Li²⁺ in a spherical cavity with a harmonic potential: Temple and Lehmann bounds

In atomic units, H = −½∇² − 3/r + ½r² acts in the 3D continuum region r < 1.5, with ψ = 0 at r = 1.5. Enclose E, the lowest level with ℓ = 1. Levels are counted within that sector.

Bounds, including intermediate ones, are rounded outwards (lower ones down, upper ones up). Gaps and percentages come from the printed numbers.

If E < ρ ≤ E₂, the second level, then (H − E)(H − ρ) ≥ 0. That gives Temple's E ≥ ⟨H⟩ − variance/(ρ − ⟨H⟩) whenever ⟨H⟩ < ρ. The term ½r² is at least 0. Removing the wall at r = 1.5 lowers every level, to the Coulomb level n = 1 + 2 = 3, so E₂ ≥ −3²/(2·3²) = −0.5000. A share 0.29 of the kinetic energy holds −3/r above its level n = 2, −1.125/0.29. The other 0.71 sees the empty cavity, whose second level exceeds 13.26, so E₂ ≥ 0.71·13.26 − 1.125/0.29 ≥ 5.535. The tangent 3/r ≤ (5/8)/r² + 18/5 turns the empty cavity's Bessel order 3/2 into 1. That function's second positive zero exceeds 7.015, so E₂ ≥ 7.015²/4.5 − 18/5 ≥ 7.335. Rounding down, take ρ = 7.3.

Put r = 1.5x and write the radial function as r f(x). On 0 < x < 1,
  Hf = [−16x f″ − 64f′ − (144 − 81x³)f]/(72x).
The measure is x⁴ dx, and f needs f(1) = 0. The first three basis functions are
  f₁ = 1 − x,  Hf₁ = −(10/9)/x + 2 + (9/8)x² − (9/8)x³
  f₂ = x − x²,  Hf₂ = −(8/9)/x + 2/9 + 2x + (9/8)x³ − (9/8)x⁴
  f₃ = x² − x³,  Hf₃ = −20/9 + 2x + 2x² + (9/8)x⁴ − (9/8)x⁵
i, j | ⟨fᵢ, fⱼ⟩ | ⟨fᵢ, Hfⱼ⟩ | ⟨Hfᵢ, Hfⱼ⟩
1, 1 | 1/105 | 157/10080 | 21179/171072
1, 2 | 1/168 | 829/60480 | 536849/3421440
2, 2 | 1/252 | 227/16632 | 6403135/31135104
1, 3 | 1/252 | 137/11880 | 8945977/51891840
2, 3 | 1/360 | 4087/332640 | 24150317/103783680
3, 3 | 1/495 | 8381/720720 | 642931/2358720

Alone, f₁ has ⟨H⟩ = 157/96 ≈ 1.635 and variance 10.32. Subtracting 10.32/5.665 ≈ 1.822 gives E ≥ −0.19.
The 2×2 secular equation 95040ε² − 1151280ε + 993709 = 0 has roots 0.93536 and 11.179 (rounded up), so E ≤ 0.93536. Lehmann's vector, which maximizes the Temple bound, is near
  f = 3f₁ − 2f₂ = 3 − 5x + 2x²,
  Hf = −(14/9)/x + 50/9 − 4x + (27/8)x² − (45/8)x³ + (9/4)x⁴,
with ⟨H⟩ = 10075/10032 ≈ 1.004 and variance 0.7804. Subtracting 0.7804/6.296 ≈ 0.124 gives E ≥ 0.880.
The 3×3 secular equation ε³ − 37.8492ε² + 282.292ε − 225.889 ≈ 0 has roots 0.90812, 8.8573 and 28.084 (rounded up), so E ≤ 0.90812. Lehmann's vector is near
  f = 64f₁ − 81f₂ + 29f₃ = 64 − 145x + 110x² − 29x³,
  Hf = (8/9)/x + 410/9 − 104x + 130x² − (1305/8)x³ + (495/4)x⁴ − (261/8)x⁵,
with ⟨H⟩ ≈ 0.9081540 and variance 0.001364. Subtracting 0.001364/6.392 ≈ 0.0002134 gives E ≥ 0.907940.

More polynomials close the gap, which is given relative to Δ = E₂ − E ≈ 7.90:
functions | Ritz upper | Temple with Ritz's vector | Lehmann lower | gap/Δ | seconds
1 | 1.7 | −0.2 | −0.2 | 0.24 | 0.001
2 | 0.936 | 0.767 | 0.885 | 0.0065 | 0.002
3 | 0.90812 | 0.90775 | 0.90796 | 2.0e-5 | 0.004
4 | 0.908109 | 0.907931 | 0.908026 | 1.1e-5 | 0.004
6 | 0.90809984 | 0.90809942 | 0.90809962 | 2.8e-8 | 0.007

The lower bound that each floor gives, with three functions (the last is min Hψ/ψ for a polynomial with one node):
floor | ρ | Lehmann
free atom | −0.5 | no bound
shared kinetic energy | 5.535 | 0.907888
inverse-square tangent | 7.335 | 0.907962
local energy | 8.81 | 0.908027
At ρ = 7.3, raising the lower bound from 0.90796 to 0.90809962 closes 87% of the 3-function gap.

The sector's lowest level of H + g/r is concave in g, with slope ⟨1/r⟩. Local-energy bounds put it above 1.05068 at g = 0.1, above 0.76471 at g = −0.1 and below 0.90810 at g = 0. The two chords give 1.4258 ≤ ⟨1/r⟩ ≤ 1.4339.